Delsarte–Yudin bounds for 24 particles on a circle with the Hertzian repulsion max(0, 1 − r/0.8)^(5/2)

N = 24 classical particles lie on the unit circle in ℝ², and r is the chord between two. The energy E sums max(0, 1 − r/0.8)^(5/2) over all 276 pairs, and E₀ is its minimum. Particles may coincide.

Bounds are rounded outwards (lower ones down, upper ones up). Gaps and the slack on the trial come from the printed bounds.

Write max(0, 1 − r/0.8)^(5/2) as f(t), with t = x·y = 1 − r²/2. For a pair at the angle θ put P_k(t) = cos kθ. By the addition theorem, each structure factor S_k = 1 + (1/12) Σ_pairs P_k(t) is a sum of squares. For h = Σ c_k P_k,
E = 288 c₀ − 12 h(1) + Σ_pairs (f − h) + 12 Σ_(k≥1) c_k S_k,
so E₀ ≥ 288 c₀ − 12 h(1) if h ≤ f and c₁, c₂, … ≥ 0. Numerically f = 0.0732 + 0.143 P₁ + 0.132 P₂ + 0.115 P₃ + 0.0961 P₄ + 0.0763 P₅ + 0.0582 P₆ + 0.0432 P₇ + 0.0318 P₈ + … No coefficient with 1 ≤ k ≤ 20 is below −10⁻⁵.

Linear programs find h, and interval arithmetic proves h ≤ f. The dual optimum (uncertified) gives a particle w partners at each contact point t, and its first negative S_k shows the least degree worth trying next. Up to degree 3 nothing beats h = 0 noticeably.
degree | t (w) with w ≥ 0.01 | f(t) | lower bound | next S_k ≤ −0.002 (k ≤ 30) | seconds
4 | −1 (4.8), −0.323 (9.4), 0.773 (8.8) | 0, 0, 0.01 | 1.05 | S₅ = −22 | 0.04
5 | −0.868 (7.9), −0.018 (7.9), 0.834 (7.2) | 0, 0, 0.041 | 3.58 | S₆ = −21 | 0.05
7 | −0.925 (6), −0.392 (5.9), 0.362 (5.9), 0.897 (5.3) | 0, 0, 0, 0.123 | 7.75 | S₈ = −21 | 0.05
9 | −0.952 (4.8), −0.594 (4.8), −0.014 (4.7), 0.566 (4.6), 0.927 (4.1) | 0, 0, 0, 0, 0.197 | 9.68 | S₁₀ = −21 | 0.08
12 | −1 (1.8), …, −0.133 (3.6), 0.336 (3.6), 0.725 (3.5), 0.949 (3.1) | 0, …, 0, 0, 0.001, 0.28 | 10.331 | S₁₃ = −20 | 0.1
30 | −1 (0.6), …, 0.541 (1.7), 0.723 (1.9), 0.87 (1.9), 0.966 (2) | 0, …, 0, 0.001, 0.079, 0.373 | 10.72397 | – | 0.1

The best of 300 descents has, numerically, the same distances around every particle. Its pairs lie at t = −1 (×12), −0.966 (×24), −0.866 (×24), −0.707 (×24), −1/2 (×24), −0.259 (×24), 0 (×24), 0.259 (×24), 1/2 (×24), 0.707 (×24), 0.866 (×24), 0.966 (×24), where f = 0, 0, 0, 0, 0, 0, 0, 0, 0, 0.0003899, 0.07401, 0.3725 (at the unrounded t). Its S_k start 0, 0, 0, 0, 0, 0, 0, 0. Its verified energy gives 10.72397 ≤ E₀ ≤ 10.72592. Random positions average 20.215, so the correlation energy (the amount that the upper bound saves) is 9.489. Relative to the correlation energy, the gap is 102% at degree 4, 75% at 5, 31% at 7, 11% at 9, 4.2% at 12 and 0.021% at 30.

A short certificate is exactly
h = 0.05657 + 0.1124 P₁ + 0.1031 P₂ + 0.0879 P₃ + 0.0697 P₄ + 0.0513 P₅ + 0.0347 P₆ + 0.0212 P₇ + 0.0114 P₈ + 0.0046 P₉,
with h ≤ f proved on 32 subintervals. It has h(1) = 0.55287 against f(1) = 1, so E₀ ≥ 9.65. Its slack on the trial is 1.08. From unrounded values, the S_k supply under 0.1% of that. The table shares out the rest, assigning the trial's pairs to the nearest local minimum of f − h.
t | P₁, P₂, P₃, P₄, P₅, P₆, P₇, P₈, P₉ | f | h | pairs | share of slack
−0.953 | −0.953, 0.816, −0.603, 0.333, −0.032, −0.273, 0.551, −0.778, 0.932 | 0 | −0.00016 | 60 | 6.5%
−0.596 | −0.596, −0.29, 0.941, −0.832, 0.051, 0.772, −0.971, 0.385, 0.511 | 0 | −3×10⁻⁶ | 48 | 4.1%
−0.01 | −0.01, −1, 0.03, 0.999, −0.05, −0.998, 0.07, 0.997, −0.09 | 0 | −0.00012 | 72 | 16.3%
0.566 | 0.566, −0.359, −0.973, −0.742, 0.133, 0.892, 0.877, 0.101, −0.763 | 0 | −0.00004 | 48 | 8.3%
0.927 | 0.927, 0.719, 0.405, 0.033, −0.344, −0.671, −0.9, −0.998, −0.95 | 0.19722 | 0.19700 | 48 | 64.8%

The same h gives E₀ ≥ 0.028285N² − 0.276435N for every N.
N | lower | upper
22 | 7.608 | 8.374
23 | 8.604 | 9.517
24 | 9.65 | 10.72592
25 | 10.76 | 12.02
26 | 11.93 | 13.39